Testing a local energy with a kink for a quadratic-plus-cubic potential on the line

A particle on the line has H = −d²/dx² + V with V = |x|³/4 − x²/4 (ħ²/2m = 1). E₀ is its lowest energy. It is claimed that ξ = exp(|x| − 11x²/20) has Hξ/ξ ≥ C = 1/10 for x ≠ 0, and hence that E₀ ≥ C. Check the argument and its conclusion.

Bounds are rounded outwards (lower ones down, upper ones up). Gaps and percentages come from the rounded numbers as printed.

The ground state has no node, so work among even states. By symmetry all formulas are written for x > 0.

With W = −ξ′/ξ = 11x/10 − 1 and U = V + W′ − W²,
  W′ = 11/10 and W² = 121x²/100 − 11x/5 + 1
  U = x³/4 − 73x²/50 + 11x/5 + 1/10
  U − 1/10 = x³/4 − 73x²/50 + 11x/5 = (1/4)x(x − 73/25)² + 171x/2500 ≥ 0
so the premise is right. But W jumps from 1 to −1 at the origin, which adds −2δ(x) to U. The argument proves only H + 2δ(x) ≥ 1/10.

For real W(x), integrating ‖ψ′ + Wψ‖² by parts gives H = A†A + U, with A = d/dx + W and U = V + W′ − W² (W(0) = 0 leaves no boundary term). As A†A ≥ 0, E₀ ≥ inf U, and a number lies under U if the difference can be written with no negative term. With W = ax, U = x³/4 − (a² + 1/4)x² + a, and inf U is largest near a = 0.407. For W = x/2,
  W′ = 1/2 and W² = x²/4
  U = x³/4 − x²/2 + 1/2
  U − 1/5 = x³/4 − x²/2 + 3/10 = (x − 4/3)²(x/4 + 1/6) + 1/270 ≥ 0
so E₀ ≥ 1/5 = 0.2. That exceeds C, so the conclusion happens to be true.

Upper bound. The mean energy of any trial state is at least E₀. The state ψ = e^(−a²x²/2) has ⟨xⁿ⁺²⟩/⟨xⁿ⟩ = (n + 1)/(2a²) and ⟨x⟩ = 1/(√π·a), and kinetic energy a²/2. So ⟨H⟩ = a²/2 + 1/(4√π·a³) − 1/(8a²), which has a minimum near a = 0.749, and a = 3/4 gives E₀ ≤ 9/32 + 16/(27√π) − 2/9 < 0.394.

So 0.200 ≤ E₀ ≤ 0.394, a gap of 46% of the zero-point energy (0.423). Numerically (uncertified) E₀ ≈ 0.3857. On the same scale the lower bound misses it by 44%, and the upper by 2.0%. C = 0.1 lies below the numerical E₀ by 68% of that scale.